Which excitation classes a density-matrix bound needs: gallane (GaH₃), (6e, 7o)

The model geometry is planar D3h, with these bond lengths in Å: each Ga–H 1.57. H is the Coulomb Hamiltonian of 6 electrons in the 7 natural orbitals of a ¹A₁ CASSCF/def2-SVP solution, with 14 inner orbitals (7 a₁, 1 a₂, 3 b₁, 3 b₂) kept full. This finite model is defined by its integrals in double precision, and its lower bounds say nothing about the continuum.

Orbitals (C2v labels; main atomic weights; outer means beyond the valence shells):
1 (a₁): σ(Ga–H); Ga 4s 50%, H2/H3 1s 40%
2 (b₂): σ(Ga–H2, Ga–H3); H2/H3 1s 60%, Ga 4p 39%
3 (a₁): σ(Ga–H1); H1 1s 48%, Ga 4p 38%
4 (a₁): σ*(Ga–H); Ga 4s 47%, H2/H3 1s 35%
5 (b₂): σ*(Ga–H2, Ga–H3); Ga 4p 55%, H2/H3 1s 39%
6 (a₁): σ*(Ga–H1); Ga 4p 55%, H1 1s 27%
7 (b₁): outer

The determinant Φ with occupations |2220000⟩ lies at −1924.7133 hartree. E is H's lowest singlet eigenvalue, in millihartree (mEh) from there, and −E will be called the correlation energy. If operators are sorted by whether each index is filled or empty in Φ, which classes tighten the lower bound?

Energy bounds are rounded outwards (lower ones down, upper ones up). The gaps and percentages that follow come from the printed numbers.

⟨H⟩ is linear in the one- and two-electron density matrices (the moments), so its minimum under conditions that every state obeys is a lower bound, here certified in interval arithmetic. The minimizing moments are called the optimum. With annihilators a, occupations n = a†a and their total N, ⟨B†B⟩ ≥ 0 for any linear combination B of monomials aa (D), a†a† (Q) or a†a (G). For aaa (T1) or a†aa (T2), the three-electron terms cancel in ⟨B†B + BB†⟩ ≥ 0. The moments are spin-invariant, and obey the sum rules ⟨X(N − 6)⟩ = ⟨XS_z⟩ = 0 for X = 1 or a†a.

Full CI (152 ¹A₁ functions) gives a state Ψ with the leading weights |2220000⟩ 0.964, |1121100⟩ 0.0059, |2022000⟩ 0.0041, |2202000⟩ 0.0033, |2201010⟩ 0.0031, |2200020⟩ 0.0028 and occupations 1.984, 1.973, 1.970, 0.034, 0.017, 0.016, 0.006. Ψ proves E ≤ −47.7148 and is numerically exact, so a lower bound's gap to that is its own slack. DQG gives E ≥ −51.19 in 0.06 s, a gap of 3.4752 mEh, or 7.3% of the correlation energy.

Write o for an annihilator on the filled orbitals 1, 2 and 3, and v for one on the empty 4, 5, 6 and 7. The column Φ has ⟨B†B⟩, or ⟨B†B + BB†⟩, in Φ for a monomial B on distinct spin orbitals. Moments are uncertified. Barring one class of monomials from the B of DQG gives:
class | monomials | Φ | E ≥ without it | factor on the gap
oo (D) | C(6,2) = 15 | 1 | −53.26 | ×1.60
ov (D) | 6×8 = 48 | 0 | −52.39 | ×1.35
vv (D) | C(8,2) = 28 | 0 | −53.62 | ×1.70
o†o† (Q) | C(6,2) = 15 | 0 | −52.47 | ×1.37
o†v† (Q) | 6×8 = 48 | 0 | −51.71 | ×1.15
v†v† (Q) | C(8,2) = 28 | 1 | −52.43 | ×1.36
o†o (G) | 6×6 = 36 | 0 | −57.32 | ×2.76
o†v (G) | 6×8 = 48 | 0 | −65.49 | ×5.11
v†o (G) | 8×6 = 48 | 1 | −64.65 | ×4.87
v†v (G) | 8×8 = 64 | 0 | −55.45 | ×2.23

Without vv, the optimum violates D, for example on orbitals 3 [σ(Ga–H1)], 4 [σ*(Ga–H)] and 7 [outer]. Take B₁ = a₃↓a₃↑, B₂ = a₄↓a₄↑ and B₃ = a₇↓a₇↑.
rounded mean of | Ψ | optimum
B₁†B₁ = n₃↑n₃↓ | 0.981 | 0.981
B₂†B₂ = n₄↑n₄↓ | 0.009 | 0.008
B₃†B₃ = n₇↑n₇↓ | 0.003 | 0.001
B₁†B₂ = a†₃↑a†₃↓a₄↓a₄↑ | −0.057 | −0.070
B₁†B₃ = a†₃↑a†₃↓a₇↓a₇↑ | −0.045 | −0.052
B₂†B₃ = a†₄↑a†₄↓a₇↓a₇↑ | 0.003 | −0.004
For B = B₁ + 5B₂ + 6B₃, the last column gives ⟨B†B⟩ = 0.981 + 25×0.008 + 36×0.001 − 10×0.070 − 12×0.052 − 60×0.004 = −0.347, against 0.384 in Ψ.

Without o†o†, the optimum violates Q, for example on orbitals 2 [σ(Ga–H2, Ga–H3)], 3 [σ(Ga–H1)] and 4 [σ*(Ga–H)]. Take B₁ = a†₄↑a†₄↓, B₂ = a†₃↑a†₃↓ and B₃ = a†₂↑a†₂↓.
rounded mean of | Ψ | optimum
B₁†B₁ = (1−n₄↑)(1−n₄↓) = 1 − n₄↑ − n₄↓ + n₄↑n₄↓ | 0.9751 | 0.9743
B₂†B₂ = (1−n₃↑)(1−n₃↓) = 1 − n₃↑ − n₃↓ + n₃↑n₃↓ | 0.0116 | 0.0109
B₃†B₃ = (1−n₂↑)(1−n₂↓) = 1 − n₂↑ − n₂↓ + n₂↑n₂↓ | 0.0084 | 0.0076
B₁†B₂ = a₄↓a₄↑a†₃↑a†₃↓ = a†₃↑a†₃↓a₄↓a₄↑ | −0.0573 | −0.0581
B₁†B₃ = a₄↓a₄↑a†₂↑a†₂↓ = a†₂↑a†₂↓a₄↓a₄↑ | −0.0636 | −0.0651
B₂†B₃ = a₃↓a₃↑a†₂↑a†₂↓ = a†₂↑a†₂↓a₃↓a₃↑ | 0.0028 | −0.0046
For B = B₁ + 5B₂ + 7B₃, the last column gives ⟨B†B⟩ = 0.9743 + 25×0.0109 + 49×0.0076 − 10×0.0581 − 14×0.0651 − 70×0.0046 = −0.1952, against 0.4093 in Ψ.

Without o†v, the optimum violates G, for example on orbitals 2 [σ(Ga–H2, Ga–H3)], 3 [σ(Ga–H1)], 5 [σ*(Ga–H2, Ga–H3)] and 6 [σ*(Ga–H1)]. Take B₁ = a†₅↑a₃↑, B₂ = a†₂↑a₆↑ and B₃ = a†₂↓a₆↓.
rounded mean of | Ψ | optimum
B₁†B₁ = n₃↑(1−n₅↑) = n₃↑ − n₃↑n₅↑ | 0.978 | 0.981
B₂†B₂ = (1−n₂↑)n₆↑ = n₆↑ − n₂↑n₆↑ | 0.002 | 0.013
B₃†B₃ = (1−n₂↓)n₆↓ = n₆↓ − n₂↓n₆↓ | 0.002 | 0.013
B₁†B₂ = a†₃↑a₅↑a†₂↑a₆↑ = −a†₂↑a†₃↑a₆↑a₅↑ | 0.006 | 0.113
B₁†B₃ = a†₃↑a₅↑a†₂↓a₆↓ = −a†₂↓a†₃↑a₆↓a₅↑ | 0.016 | 0.112
B₂†B₃ = a†₆↑a₂↑a†₂↓a₆↓ = −a†₂↓a†₆↑a₆↓a₂↑ | 0.000 | 0.000
For B = B₁ − 4B₂ − 4B₃, the last column gives ⟨B†B⟩ = 0.981 + 16×0.013 + 16×0.013 − 8×0.113 − 8×0.112 + 32×0.000 = −0.403, against 0.866 in Ψ.

Now add one three-index class to DQG. An eigenvalue is the least value of a condition's mean square over B with coefficients of norm 1, here at the DQG optimum (– if above −10⁻⁵).
class | monomials | Φ | eigenvalue | E ≥ | gap closed
ooo (T1) | C(6,3) = 20 | 1 | – | −51.19 | 0%
oov (T1) | C(6,2)×8 = 120 | 0 | −0.0034 | −50.41 | 22%
ovv (T1) | 6×C(8,2) = 168 | 0 | −0.0025 | −50.18 | 29%
vvv (T1) | C(8,3) = 56 | 1 | – | −51.19 | 0%
o†oo (T2) | 6×C(6,2) = 90 | 0 | −0.0010 | −51.15 | 1.2%
o†ov (T2) | 6×6×8 = 288 | 0 | −0.0025 | −50.33 | 25%
o†vv (T2) | 6×C(8,2) = 168 | 1 | – | −51.19 | 0%
v†oo (T2) | 8×C(6,2) = 120 | 1 | – | −51.19 | 0%
v†ov (T2) | 8×6×8 = 384 | 0 | −0.0029 | −50.02 | 34%
v†vv (T2) | 8×C(8,2) = 224 | 0 | −0.0013 | −51.07 | 3.5%

Within v†ov, the DQG optimum violates T2, for example on orbitals 1 [σ(Ga–H)], 2 [σ(Ga–H2, Ga–H3)], 4 [σ*(Ga–H)], 5 [σ*(Ga–H2, Ga–H3)] and 6 [σ*(Ga–H1)]. Take B₁ = a†₆↓a₄↑a₁↑, B₂ = a†₄↓a₆↑a₁↑ and B₃ = a†₆↓a₅↑a₂↑, with {B₂†, B₃} = 0 (braces are anticommutators).
rounded mean of | Ψ | DQG
{B₁†, B₁} = n₁↑n₄↑(1−n₆↓) + (1−n₁↑)(1−n₄↑)n₆↓ = n₆↓ + n₁↑n₄↑ − n₁↑n₆↓ − n₄↑n₆↓ | 0.0105 | 0.0114
{B₂†, B₂} = n₁↑(1−n₄↓)n₆↑ + (1−n₁↑)n₄↓(1−n₆↑) | 0.0065 | 0.0026
{B₃†, B₃} = n₂↑n₅↑(1−n₆↓) + (1−n₂↑)(1−n₅↑)n₆↓ | 0.0039 | 0.0014
{B₁†, B₂} = −[n₁↑ + (1−n₁↑)]a†₄↑a†₄↓a₆↓a₆↑ = −a†₄↑a†₄↓a₆↓a₆↑ | −0.0045 | −0.0054
{B₁†, B₃} = [(1−n₆↓) + n₆↓]a†₁↑a†₄↑a₅↑a₂↑ = a†₁↑a†₄↑a₅↑a₂↑ | 0.0039 | 0.0033
For B = B₁ + B₂ − B₃, the last column gives ⟨B†B + BB†⟩ = 0.0114 + 0.0026 + 0.0014 − 2×0.0054 − 2×0.0033 = −0.0020, against 0.0041 in Ψ. Alone, this 3×3 block gives E ≥ −51.12, closing 2.0% of the gap.

Two classes in the same B also bring their cross terms. The best six of the 21 pairs within T1 or T2:
pair | their separate shares | E ≥ | gap closed
o†vv with v†ov | 0% and 34% | −48.744 | 70%
oov with vvv | 22% and 0% | −49.253 | 56%
o†ov with v†oo | 25% and 0% | −49.276 | 55%
ovv with ooo | 29% and 0% | −49.358 | 53%
oov with ovv | 22% and 29% | −49.551 | 47%
o†ov with v†ov | 25% and 34% | −49.650 | 44%

Across o†vv and v†ov, the DQG optimum violates T2, for example on orbitals 1 [σ(Ga–H)], 2 [σ(Ga–H2, Ga–H3)], 4 [σ*(Ga–H)], 5 [σ*(Ga–H2, Ga–H3)] and 6 [σ*(Ga–H1)]. Take B₁ = a†₂↑a₆↑a₅↑, B₂ = a†₆↓a₄↑a₁↓ and B₃ = a†₄↓a₆↑a₁↓, with {B₁†, B₂} = 0.
rounded mean of | Ψ | DQG
{B₁†, B₁} = (1−n₂↑)n₅↑n₆↑ + n₂↑(1−n₅↑)(1−n₆↑) = n₂↑ − n₂↑n₅↑ − n₂↑n₆↑ + n₅↑n₆↑ | 0.9770 | 0.9828
{B₂†, B₂} = n₁↓n₄↑(1−n₆↓) + (1−n₁↓)(1−n₄↑)n₆↓ | 0.0108 | 0.0122
{B₃†, B₃} = n₁↓(1−n₄↓)n₆↑ + (1−n₁↓)n₄↓(1−n₆↑) | 0.0068 | 0.0034
{B₁†, B₃} = [n₆↑ + (1−n₆↑)]a†₄↓a†₅↑a₂↑a₁↓ = a†₄↓a†₅↑a₂↑a₁↓ | 0.0400 | 0.0488
{B₂†, B₃} = −[n₁↓ + (1−n₁↓)]a†₄↑a†₄↓a₆↓a₆↑ = −a†₄↑a†₄↓a₆↓a₆↑ | −0.0045 | −0.0054
For B = B₁ − 6B₂ − 14B₃, the last column gives ⟨B†B + BB†⟩ = 0.9828 + 36×0.0122 + 196×0.0034 − 28×0.0488 − 168×0.0054 = −0.1852, against 0.8226 in Ψ. Alone, this 3×3 block gives E ≥ −51.16, closing 0.9% of the gap.

Across oov and vvv, the DQG optimum violates T1, for example on orbitals 1 [σ(Ga–H)], 3 [σ(Ga–H1)], 4 [σ*(Ga–H)] and 6 [σ*(Ga–H1)]. Take B₁ = a₆↑a₄↓a₄↑, B₂ = a₆↑a₃↓a₃↑ and B₃ = a₆↑a₃↑a₁↓.
rounded mean of | Ψ | DQG
{B₁†, B₁} = n₄↑n₄↓n₆↑ + (1−n₄↑)(1−n₄↓)(1−n₆↑) = 1 − n₄↑ − n₄↓ − n₆↑ + n₄↑n₄↓ + n₄↑n₆↑ + n₄↓n₆↑ | 0.9711 | 0.9751
{B₂†, B₂} = n₃↑n₃↓n₆↑ + (1−n₃↑)(1−n₃↓)(1−n₆↑) | 0.0088 | 0.0085
{B₃†, B₃} = n₁↓n₃↑n₆↑ + (1−n₁↓)(1−n₃↑)(1−n₆↑) | 0.0032 | 0.0008
{B₁†, B₂} = [n₆↑ + (1−n₆↑)]a†₄↑a†₄↓a₃↓a₃↑ = a†₄↑a†₄↓a₃↓a₃↑ | −0.0573 | −0.0645
{B₁†, B₃} = [n₆↑ + (1−n₆↑)]a†₄↑a†₄↓a₃↑a₁↓ = a†₄↑a†₄↓a₃↑a₁↓ | 0.0065 | 0.0107
{B₂†, B₃} = −[n₃↑n₆↑ − (1−n₃↑)(1−n₆↑)]a†₃↓a₁↓ = (1 − n₃↑ − n₆↑)a†₃↓a₁↓ | 0.0017 | 0.0018
For B = B₁ + 9B₂ − 17B₃, the last column gives ⟨B†B + BB†⟩ = 0.9751 + 81×0.0085 + 289×0.0008 − 18×0.0645 − 34×0.0107 − 306×0.0018 = −0.1808, against 0.8361 in Ψ. Alone, this 3×3 block gains next to nothing.

From the best pair, classes are added according to the eigenvalue that they expose at the last optimum.
added | eigenvalue | spin-adapted operators | E ≥ | gap over −E | DQG gap closed | seconds
o†vv, v†ov | −0.0055 | 210 | −48.744 | 2.2% | 70% | 0.1
o†oo | −0.0013 | 246 | −48.316 | 1.3% | 83% | 0.2
o†ov | −0.00051 | 354 | −47.988 | 0.57% | 92% | 0.3
v†vv | −0.00014 | 442 | −47.8535 | 0.29% | 96% | 0.5
v†oo | −0.00005 | 490 | −47.7351 | 0.043% | 99.4% | 0.6
ooo, oov, ovv, vvv | not calculated | 637 | −47.7349 | 0.042% | 99.4% | 0.7

With 33% of the operators, o†vv and v†ov bring 71% of what all of T1 and T2 bring.